The Neumann gap of a polyomino of 19 squares

· A · B · · · ·
· C · D · E · ·
· F G H I J K L
M N O P · Q · ·
· · · R · · · ·
· · · S · · · ·

With ∂ψ/∂n = 0 on the boundary of these 19 unit squares, the continuum −∇² has λ₁ = 0. Bound λ₂. Does the Payne–Weinberger bound for convex regions survive?

Bounds are rounded outwards (lower ones down, upper ones up). Widths and ratios come from the printed bounds.

Let m be the mean of ψ on a square. Over adjacent pairs, Σ(m − m′)² ≤ ∫|∇ψ|², and the variance within the squares is at most ∫|∇ψ|²/π². Adding the variances between and within them gives 1/λ₂ ≤ 1/a + 1/π², where a is the gap of the squares' graph Laplacian.

Dropping FN and GO leaves a tree. Join every pair of squares by its path. By Cauchy–Schwarz, 19/a is at most the largest total length of the paths through one link.

link | smaller side | sizes | each side's summed distances to it | total length
HI | EIJKLQ | 6, 13 | 10, 28 | 6×13 + 13×10 + 6×28 = 376
HP | MNOPRS | 6, 13 | 9, 29 | 6×13 + 13×9 + 6×29 = 369
IJ | EJKLQ | 5, 14 | 5, 41 | 5×14 + 14×5 + 5×41 = 345
GH | ACFG | 4, 15 | 6, 34 | 4×15 + 15×6 + 4×34 = 286
FG | ACF | 3, 16 | 3, 49 | 3×16 + 16×3 + 3×49 = 243
OP | MNO | 3, 16 | 3, 45 | 3×16 + 16×3 + 3×45 = 231
CF | AC | 2, 17 | 1, 65 | 2×17 + 17×1 + 2×65 = 181
NO | MN | 2, 17 | 1, 61 | 2×17 + 17×1 + 2×61 = 173
JK | KL | 2, 17 | 1, 57 | 2×17 + 17×1 + 2×57 = 165
PR | RS | 2, 17 | 1, 48 | 2×17 + 17×1 + 2×48 = 147
DH | BD | 2, 17 | 1, 41 | 2×17 + 17×1 + 2×41 = 133
AC | A | 1, 18 | 0, 82 | 18 + 82 = 100
MN | M | 1, 18 | 0, 78 | 18 + 78 = 96
KL | L | 1, 18 | 0, 74 | 18 + 74 = 92
RS | S | 1, 18 | 0, 65 | 18 + 65 = 83
EJ | E | 1, 18 | 0, 59 | 18 + 59 = 77
JQ | Q | 1, 18 | 0, 59 | 18 + 59 = 77
BD | B | 1, 18 | 0, 58 | 18 + 58 = 76

So a ≥ 19/376 and λ₂ ≥ 0.0502. The full Laplacian has the diagonal (1, 1, 2, 2, 1, 3, 3, 4, 2, 4, 2, 1, 1, 3, 3, 3, 1, 2, 1). With 0.0931 taken off it, the pivots are 0.907, 0.907, 0.804, 0.804, 0.907, 1.66, 2.31, 2.23, 1.46, 2.12, 1.43, 0.210, 0.907, 0.999, 0.548, −2.17, 0.220, 1.11, 0.0024. Only P's is negative, so a > 0.0931 and λ₂ ≥ 0.0922. From above, try a bilinear ψ with these corner values:

  · −15 −15  −1  −1   ·   ·   ·   ·
  · −14 −14  −1  −1  17  16   ·   ·
  · −12 −11  −3   2  13  18  23  24
−12 −11  −9  −6   1  13  18  23  24
−12 −11  −9  −6  −6  17  16   ·   ·
  ·   ·   ·  −8  −8   ·   ·   ·   ·
  ·   ·   ·  −8  −8   ·   ·   ·   ·

Summed from A to S, ∫|∇ψ|² = (6 + 0 + 40 + 64 + 66 + 28 + 208 + 244 + 796 + 150 + 150 + 6 + 6 + 24 + 54 + 196 + 66 + 24 + 0)/6 = 1064/3, ∫ψ² = (7572 + 36 + 5872 + 46 + 9240 + 4174 + 1990 + 202 + 2290 + 8724 + 15204 + 19884 + 4764 + 3612 + 2052 + 736 + 9240 + 1776 + 2304)/36 = 49859/18 and ∫ψ = 2. Without its mean, ψ gives λ₂ ≤ 0.129. On triangles of diameter h, Crouzeix–Raviart elements with Liu's correction, and conforming linear ones, give these lower and upper bounds:

h | edges | lower | upper | width/upper | time
1 | 132 | 0.098 | 0.130 | 25% | 8 ms
1/2 | 492 | 0.106 | 0.120 | 12% | 20 ms
1/4 | 1896 | 0.1106 | 0.1158 | 4.5% | 30 ms
1/8 | 7440 | 0.1121 | 0.1142 | 1.8% | 0.2 s (also bounding λ₃ to λ₆)

The farthest corners are 8 apart across and 2 in height. For a convex region, Payne and Weinberger would give λ₂ ≥ π²/68 = 0.145. Here that is false: it is 1.27 times the upper bound 0.1142, and the bilinear trial state already refutes it.